Exactly solvable pieces for the SU(3) Heisenberg model on a modulated body-centred cubic lattice, J = (2/3, 1)

SU(3) spins, each with three colours, sit on an infinite body-centred cubic lattice with a periodic pattern of couplings. Its 3D cell has four sites (A1 to A4), and A2(−1,0,1) is A2 shifted by (−1,0,1) cells. Each cell's 16 bonds form two symmetry classes:
class 1, J₁ = 2/3: A1–A2, A1–A2(−1,0,1), A1–A4, A1–A4(−1,−1,0), A2–A3, A2–A3(1,−1,0), A3–A4, A3–A4(−1,0,−1) (making separate nets)
class 2, J₂ = 1: A1–A2(−1,0,0), A1–A2(0,0,1), A1–A4(−1,0,0), A1–A4(0,−1,0), A2–A3(1,0,0), A2–A3(0,−1,0), A3–A4(−1,0,0), A3–A4(0,0,−1) (making separate nets)
H = Σ J Pᵢⱼ counts each bond once, and Pᵢⱼ swaps two sites' colours. Bound the ground-state energy per site, e.

Decimal bounds are rounded outwards (lower ones down, upper ones up). Gaps and percentages come from the printed numbers.

Let pₖ be the mean of ⟨P⟩ over class k. The classes have 2 and 2 bonds per site, so e = (4/3)p₁ + 2p₂. An operator inequality on a small piece, averaged over its symmetry copies, constrains p₁ and p₂ in any state. Minimizing e under such constraints gives a lower bound. A piece's sites are numbered as listed. The sum C of all swaps within a set equals Σ (column − row) over the boxes of its Young diagram, which has at most three rows, and subsets' diagrams combine by the Littlewood–Richardson rule. Diagrams are given by row lengths, in the order of the C terms.

Single bonds allow −1 ≤ p₁, p₂ ≤ 1, so e ≥ −10/3, with the optimum p = (−1, −1).

Stars.
(a) On the four-arm star {A1, A2(−1,0,0), A2(0,0,1), A4(−1,0,0), A4(0,−1,0)}, P₁₂+P₁₃+P₁₄+P₁₅ = C(1…5) − C(2…5) has minimum −2, at [2,2,1] [2,2] (C = −2, 0) and [3,1,1] [3,1] (C = 0, 2), and next −1, at [4,1] [4] (C = 5, 6). Its four bonds of class 2 give 4p₂ ≥ −2, which the last optimum's −4 violates.
(b) On the eight-arm star {A1, A2, A4, A2(−1,0,0), A2(0,0,1), A4(−1,0,0), A4(0,−1,0), A2(−1,0,1), A4(−1,−1,0)}, P₁₂+P₁₃+P₁₄+P₁₅+P₁₆+P₁₇+P₁₈+P₁₉ = C(1…9) − C(2…9) has minimum −2, at [4,4,1] [4,4] (C = 6, 8), [5,3,1] [5,3] (C = 8, 10), [6,2,1] [6,2] (C = 12, 14) and others, and next −1. Its bonds 1–2, 1–3, 1–8, 1–9 (class 1) and 1–4, 1–5, 1–6, 1–7 (class 2) give 4p₁ + 4p₂ ≥ −2, which the last optimum's −8 violates.
By (a) and (b), e = (1/6)(4p₂) + (1/3)(4p₁ + 4p₂) ≥ −1/3 − 2/3 = −1, now at p = (0, −1/2).

Complete multipartite pieces.
(c) On the square {A1, A3, A2, A4} (opposite corners first), P₁₃+P₁₄+P₂₃+P₂₄ = C(1…4) − C(3,4) − C(1,2) has minimum −2, at [2,1,1] [2] [1,1] (C = −2, 1, −1) and [2,2] [2] [2] (C = 0, 1, 1), up to swapping like groups of sites, and next 0, for example at [2,1,1] [1,1] [1,1] (C = −2, −1, −1). Its four bonds of class 1 give 4p₁ ≥ −2, which the last optimum's 0 satisfies.
They gain nothing, as p = (0, −1/2) still satisfies all 5 inequalities kept for these pieces. The others aren't listed here.

Trial states give upper bounds.
A group of n sites, antisymmetrized in n colours, has P = −1 inside. Between groups of n and m sites with s colours in common, ⟨P⟩ = s/(nm).
Colour {A1, A2(0,0,1)} with 1,2, {A2, A1(0,0,−1)} with 1,3, {A3, A4(0,0,−1)} with 1,2 and {A4, A3(0,0,1)} with 1,3, and repeat by (1,0,0), (0,1,0) and (0,0,2). Then p₁ = (12 × 1/4 + 4 × 1/2)/16 = 5/16 and p₂ = (4 × (−1) + 12 × 1/4)/16 = −1/16, so e ≤ 7/24 < 0.2917.
Colour {A1, A4(−1,0,0), A3(−1,0,1)} with 1,2,3, {A2, A1(1,0,0), A4(1,−1,0)} with 1,2,3, {A3, A2(−1,0,0), A4(0,0,−1)} with 1,2,3 and {A1(0,0,1), A3(0,0,1), A2(−1,0,1)} with 1,2,3, and repeat by (1,1,−1), (1,0,1) and (1,−1,0). Then p₁ = 1/3 and p₂ = (8 × (−1) + 16 × 1/3)/24 = −1/9, so e ≤ 2/9 < 0.2223.
Random colours have e = 10/9, and the second state gains 8/9 on that.

Each row keeps the pieces above it, except in the last column. Gaps run from the exact fractions above to the 2/9 of the second state, relative to that gain.
pieces added | inequalities kept for these pieces (the strongest for each left side) | e ≥ | gap | e ≥ from these and single bonds
single bonds | 4 | −3.3334 | 400% | −3.3334
stars | 7 | −1.0000 | 138% | −1.0000
complete multipartite pieces | 5 | −1.0000 | 138% | −1.6667
The last column also rests on:
  4p₂ ≥ −2, from equal weights on the square {A1, A3, A2(−1,0,0), A4(−1,0,0)} (opposite corners first)
  for complete multipartite pieces, e = (1/3)(4p₁) + (1/2)(4p₂) ≥ −2/3 − 1 = −5/3
Of the inequalities kept in all rows together, eight aren't printed above, as no bound in the table needs them.

So −1.0000 ≤ e ≤ 0.2223. The second state leaves slack 14/9 in (a) and 26/9 in (b). Multiplied by 1/6 and 1/3, that is 21% and 79% of the gap of 11/9. With e ≤ 2/9, single bonds and the lettered inequalities force −0.500 ≤ p₁ ≤ 0.917; −0.500 ≤ p₂ ≤ 0.445.

With unweighted pieces alone, the bound depends on the number of colours as follows:
colours | inequalities that decide | e ≥
2 | 4p₂ ≥ −1 (four-arm star); 4p₁ + 4p₂ ≥ −1 (eight-arm star) | −1/2
3 | 4p₂ ≥ −2 (four-arm star); 4p₁ + 4p₂ ≥ −2 (eight-arm star) | −1
4 | 4p₂ ≥ −3 (four-arm star); 4p₁ + 4p₂ ≥ −3 (eight-arm star) | −3/2
5 | p₂ ≥ −1 (bond); 4p₁ + 4p₂ ≥ −4 (eight-arm star) | −2
6 | p₂ ≥ −1 (bond); 4p₁ + 4p₂ ≥ −5 (eight-arm star) | −7/3
8 | p₂ ≥ −1 (bond); 4p₁ + 4p₂ ≥ −7 (eight-arm star) | −3